Bound states of a network with eight attractive vertices and one lead

The wires are BD, CE, DH, EF, FI, GI of length 1; AB, AC, EH, FG of length 2. A half-infinite lead starts at F. A continuous ψ has the energy ∫ψ′² + Σαψ(vertex)², with α = −2 at A, C and G; α = −1 at B, D, F, H and I; α = 0 at E. Count the levels λ = −κ² below the continuum, and bound them.

Bounds on λ and κ are rounded outwards (lower ones down, upper ones up), and for the supersolution κ coth κℓ is rounded down and κ/sinh κℓ up. Percentages and factors come from the printed bounds, and are rounded up.

For given vertex values, named after the vertices, the least energy is approached with ψ linear on the wires and nearly constant on the leads:

−A² + B²/2 − C²/2 + D² + 5E²/2 + 3F²/2 − G²/2 + H²/2 + I² − AB − AC − 2BD − 2CE − 2DH − 2EF − EH − FG − 2FI − 2GI
= −(A + B/2 + C/2)² + (3/4)(B + C/3 − 4D/3)² − (1/3)(C − D + 3E)² − (1/2)(G + F + 2I)² + 3I² + 2(F − E/2)² + 5(E − D/5 − H/10)² − (1/5)(D + 11H/2)² + (13/2)H².

With four negative squares, there are exactly four negative levels.

Cutting every wire at its midpoint lowers all levels, and forcing ψ = 0 at a vertex's neighbours raises the lowest. Either way, each attractive vertex is left at the centre of a star, whose κ solves one equation.

vertex | cut star | pinned star
A | κ[2 tanh(κ)] = 2, κ ≤ 1.2 | κ[2 coth(2κ)] = 2, κ ≥ 0.957
B, H | κ[tanh(κ/2) + tanh(κ)] = 1, κ ≤ 0.888 | unbound: Σ1/ℓ = 3/2 ≥ 1
C, G | κ[tanh(κ/2) + tanh(κ)] = 2, κ ≤ 1.362 | κ[coth(κ) + coth(2κ)] = 2, κ ≥ 0.742
D, I | κ[2 tanh(κ/2)] = 1, κ ≤ 1.044 | unbound: Σ1/ℓ = 2 ≥ 1
F | κ[1 + 2 tanh(κ/2) + tanh(κ)] = 1, κ ≤ 0.509 | unbound: Σ1/ℓ = 5/2 ≥ 1

So −1.86 ≤ λ₁ ≤ −0.915.

For given vertex values, the least energy plus κ²∫ψ² is a quadratic form. Its matrix Q has the diagonal α + κ×(leads) + Σκ coth κℓ and the off-diagonals −κ/sinh κℓ. At κ = 1.12, (κ coth κℓ, κ/sinh κℓ) is (1.386, 0.818) for ℓ = 1; (1.145, 0.242) for ℓ = 2. Rounded down and applied to (31, 9, 28, 7, 9, 11, 50, 6, 29), Q gives

A: 0.290×31 − 0.242×(9 + 28) = 0.036
B: 1.531×9 − 0.242×31 − 0.818×7 = 0.551
C: 0.531×28 − 0.242×31 − 0.818×9 = 0.004
D: 1.772×7 − 0.818×(9 + 6) = 0.134
E: 3.917×9 − 0.818×(28 + 11) − 0.242×6 = 1.899
F: 4.037×11 − 0.818×(9 + 29) − 0.242×50 = 1.223
G: 0.531×50 − 0.242×11 − 0.818×29 = 0.166
H: 1.531×6 − 0.818×7 − 0.242×9 = 1.282
I: 1.772×29 − 0.818×(11 + 50) = 1.49

Such a positive vector with no negative row (a supersolution) makes Q positive semidefinite, so λ₁ ≥ −1.2544. In general Q has one negative pivot for each level below −κ². Take the pivots from A to I.

At κ = 1.111 they are 0.275, 1.30, 0.267, 1.18, 1.22, 3.46, 0.501, 0.673, 0.0045, and at 1.11 the negative one is I's −0.012, so −1.2344 ≤ λ₁ ≤ −1.2321.
At κ = 1.094 they are 0.244, 1.24, 0.187, 1.04, −0.311, 6.14, 0.482, 2.28, 0.0083, and at 1.093 the negative ones are E's −0.47 and I's −0.0081, so −1.1969 ≤ λ₂ ≤ −1.1946.
At κ = 0.831 they are −0.214, 1.61, 0.459, 0.778, 1.22, 2.51, 0.071, −0.012, 5.01, and at 0.83 the negative ones are A's −0.22, H's −0.023 and I's −2.7, so −0.6906 ≤ λ₃ ≤ −0.6889.
At κ = 0.724 they are −0.383, 1.32, 0.229, 0.455, −2.49, 3.21, −0.063, 0.051, 2.68, and at 0.723 the negative ones are A's −0.38, E's −2.6, G's −0.064 and I's −0.14, so −0.5242 ≤ λ₄ ≤ −0.5227.

Against those upper bounds, κ² of the deepest cut stars overstates the binding energies by at most 51%, 56%, a factor of 2.1 and a factor of 2.1, and the supersolution, with κ set just above the numerical ground state's, overstates the first by at most 1.9%.

With R the inverse of the zero-energy form's matrix, changing one α by −1/Rᵥᵥ makes that form singular, and a level passes through zero.

vertex | α | Rᵥᵥ | the count becomes
A | −2 | −23/26 | 3 for α ≥ −20/23 ≈ −0.870
B | −1 | 1/2 | 5 for α < −3
C | −2 | −27/26 | 3 for α ≥ −28/27 ≈ −1.04
D | −1 | −9/26 | 3 for α ≥ 17/9 ≈ 1.89
E | 0 | 2/13 | 5 for α < −13/2
F | −1 | 7/13 | 5 for α < −20/7 ≈ −2.86
G | −2 | −5/39 | 3 for α ≥ 29/5
H | −1 | 2/13 | 5 for α < −15/2
I | −1 | 1/3 | 5 for α < −4